A one-dimensional cluster ABCD with contact forces

The real line holds one particle A of mass 3, one particle B of mass 1, one particle C of mass 1 and one particle D of mass 5. H = Σpᵢ²/2mᵢ + Σgᵢⱼδ(xᵢ − xⱼ) over six pairs (ħ = 1), where g(AB) = −2, g(AC) = −4, g(AD) = 1, g(BC) = −1, g(BD) = −4 and g(CD) = −2. Is ABCD stable, and where is the bottom E of its spectrum?

Decimal bounds, including those on the margin of stability, are rounded outwards (lower ones down, upper ones up). Percentages come from the printed bounds.

A pair of reduced mass μ has the cusp exp(−κ|x|), with κ = −μg: κ(AB) = 2 × 3/4 = 3/2, κ(AC) = 4 × 3/4 = 3, κ(AD) = −1 × 15/8 = −15/8, κ(BC) = 1 × 1/2 = 1/2, κ(BD) = 4 × 5/6 = 10/3 and κ(CD) = 2 × 5/6 = 5/3. So AB is bound at −½ × 3/2 × 2 = −3/2, AC is bound at −½ × 3 × 4 = −6, BC is bound at −½ × 1/2 × 1 = −1/4, BD is bound at −½ × 10/3 × 4 = −20/3 and CD is bound at −½ × 5/3 × 2 = −5/3.

Hall–Post: the internal kinetic energy is the sum of the pairs' relative ones with weights (mᵢ + mⱼ)/10, and each weight divides that pair's energy. Dropping the AD repulsion leaves E ≥ −(3/2)/(2/5) − 6/(2/5) − (1/4)/(1/5) − (20/3)/(3/5) − (5/3)/(3/5) = −305/9 ≥ −33.8889.

Barta: E is at least the least Hψ/ψ of any positive ψ. The product ψ of the six cusps cancels every δ, and decays in each gap at the rate a = Σκ of the pairs spanning it. With vᵢ = −∂ᵢ ln ψ/mᵢ, the twelve orderings up to reflection have
ordering | a | v | Hψ/ψ = −Σ½mv² | probability
ABCD | 21/8, 119/24, 25/8 | −7/8, −7/3, 11/6, 5/8 | −235/36 | 0.0985
ABDC | 21/8, 119/24, 31/6 | −7/8, −7/3, −1/24, 31/6 | −155/9 | 0.0595
ACBD | 21/8, 43/24, 25/8 | −7/8, 5/6, −4/3, 5/8 | −121/36 | 0.2725
ACDB | 21/8, 43/24, 16/3 | −7/8, 5/6, −17/24, 16/3 | −611/36 | 0.1596
ADBC | 21/8, 19/2, 31/6 | −7/8, −11/8, 13/3, 31/6 | −515/18 | 0.0311
ADCB | 21/8, 19/2, 16/3 | −7/8, −11/8, 25/6, 16/3 | −259/9 | 0.0301
BACD | 16/3, 119/24, 25/8 | −16/3, 1/8, 11/6, 5/8 | −1217/72 | 0.0485
BADC | 16/3, 119/24, 31/6 | −16/3, 1/8, −1/24, 31/6 | −1987/72 | 0.0293
BCAD | 16/3, 19/2, 25/8 | −16/3, −25/6, 17/8, 5/8 | −2207/72 | 0.0253
BDAC | 16/3, 43/24, 31/6 | −16/3, 17/24, −9/8, 31/6 | −553/18 | 0.0811
CABD | 31/6, 43/24, 25/8 | −31/6, 9/8, −4/3, 5/8 | −154/9 | 0.1384
CBAD | 31/6, 19/2, 25/8 | −31/6, −13/3, 17/8, 5/8 | −2195/72 | 0.0261
The least value, in BDAC, proves E ≥ −553/18 ≥ −30.7223. The probabilities go as 1/Πa, and averaging with their unrounded values gives E ≤ −15.1088.

The v need not be a gradient. Squaring ∂ᵢ + mᵢvᵢ proves E ≥ −max Σ½mv² whenever the separation speeds of two neighbours, before and after their exchange, add up to at least −2g: 4 for AB, 8 for AC, −2 for AD, 2 for BC, 8 for BD and 4 for CD. The optimum rounds to this, with v reversed and negated in mirror images.
ordering | v | Σ½mv²
ABCD | −2.47, −2.4, 1.62, 1.64 | 20.06755
ABDC | −1.77, −2.64, 0.66, 4.64 | 20.03795
ACBD | −2.7, 0.6, −1.42, 1.78 | 20.0442
ACDB | −2.21, 0.77, 0.17, 4.97 | 20.0453
ADBC | −0.65, −1.2, 3.5, 4.41 | 20.0828
ADCB | −0.63, −1.2, 3.4, 4.49 | 20.0554
BACD | −5, −1.07, 1.93, 1.26 | 20.0488
BADC | −4.44, 0.43, −0.25, 4.42 | 20.0586
BCAD | −4.37, −3.16, 1.84, 0.41 | 20.0399
BDAC | −4.37, 0.51, −0.81, 4.21 | 20.0449
CABD | −5.05, −0.35, −1.59, 1.53 | 20.0513
CBAD | −4.18, −3.39, 1.85, 0.4 | 20.016
In BDAC, for instance, BD has 4.88 + 3.12 = 8 with DBAC, DA has −1.32 − 0.68 = −2 with BADC and AC has 5.02 + 2.98 = 8 with BDCA. Hence E ≥ −20.0828.

For an upper bound, let the rate in a gap depend freely on the two groups that it separates: a = 4.9 for A–BCD, 4.9 for B–ACD, 4.7 for C–ABD, 5.5 for D–ABC, 7 for AB–CD, 4 for AC–BD and 8.8 for AD–BC.
ordering | probability, rounded to sum to 1 | v | Σ½mv² | contacts Σga
ABCD | 0.0650 | −49/30, −2.1, 1.5, 1.1 | 10.36 | −9.8 − 7 − 11 = −27.8
ABDC | 0.0761 | −49/30, −2.1, 0.46, 4.7 | 17.78 | −9.8 − 28 − 9.4 = −47.2
ACBD | 0.1138 | −49/30, 0.9, −1.5, 1.1 | 8.557 | −19.6 − 4 − 22 = −45.6
ACDB | 0.1278 | −49/30, 0.9, −0.18, 4.9 | 16.49 | −19.6 − 8 − 19.6 = −47.2
ADBC | 0.0606 | −49/30, −0.78, 4.1, 4.7 | 24.97 | 4.9 − 35.2 − 4.7 = −35
ADCB | 0.0581 | −49/30, −0.78, 3.9, 4.9 | 25.13 | 4.9 − 17.6 − 4.9 = −17.6
BACD | 0.0650 | −4.9, −0.7, 1.5, 1.1 | 16.89 | −9.8 − 28 − 11 = −48.8
BADC | 0.0761 | −4.9, −0.7, 0.46, 4.7 | 24.31 | −9.8 + 7 − 9.4 = −12.2
BCAD | 0.0517 | −4.9, −3.9, 1.1, 1.1 | 24.45 | −4.9 − 35.2 + 5.5 = −34.6
BDAC | 0.1332 | −4.9, 0.18, −7/30, 4.7 | 23.21 | −19.6 + 4 − 18.8 = −34.4
CABD | 0.1187 | −4.7, 7/30, −1.5, 1.1 | 15.28 | −18.8 − 8 − 22 = −48.8
CBAD | 0.0539 | −4.7, −4.1, 1.1, 1.1 | 24.29 | −4.7 − 17.6 + 5.5 = −16.8
The unrounded entries give E ≤ −18.4248, and sums of 3, 8 and 24 such functions give −18.7514, −18.8591 and −18.9183 (1.3 s).

Against E ≤ −18.9183, relative gaps are 79% for Hall–Post, 62% for Barta and 6.0% for the unrounded v, whose bound is −20.0487 (30 ms). Dropping the AD repulsion lowers that to −21.849. Uncertified, the optimum's multipliers (and the trial state) give probability 0.163 (0.136) to BDAC, 0.104 (0.124) to ACDB and 0.093 (0.113) to CABD, the trial state's three likeliest orderings, while ⟨δ⟩ is 2.61 (2.40) for AB, 3.39 (3.31) for AC, 1.18 (1.96) for AD, 2.18 (2.06) for BC, 3.70 (3.63) for BD and 2.76 (2.55) for CD.

The same bound on the fragments gives thresholds of −38/3 for AC + BD, at least −9.7094 for A + BCD, at least −8.8149 for D + ABC, at least −8.8000 for C + ABD, at least −8.3665 for B + ACD, −19/6 for AB + CD and −1/4 for AD + BC. So ABCD is stable, by at least 6.2516 and at most 7.3821, against AC + BD.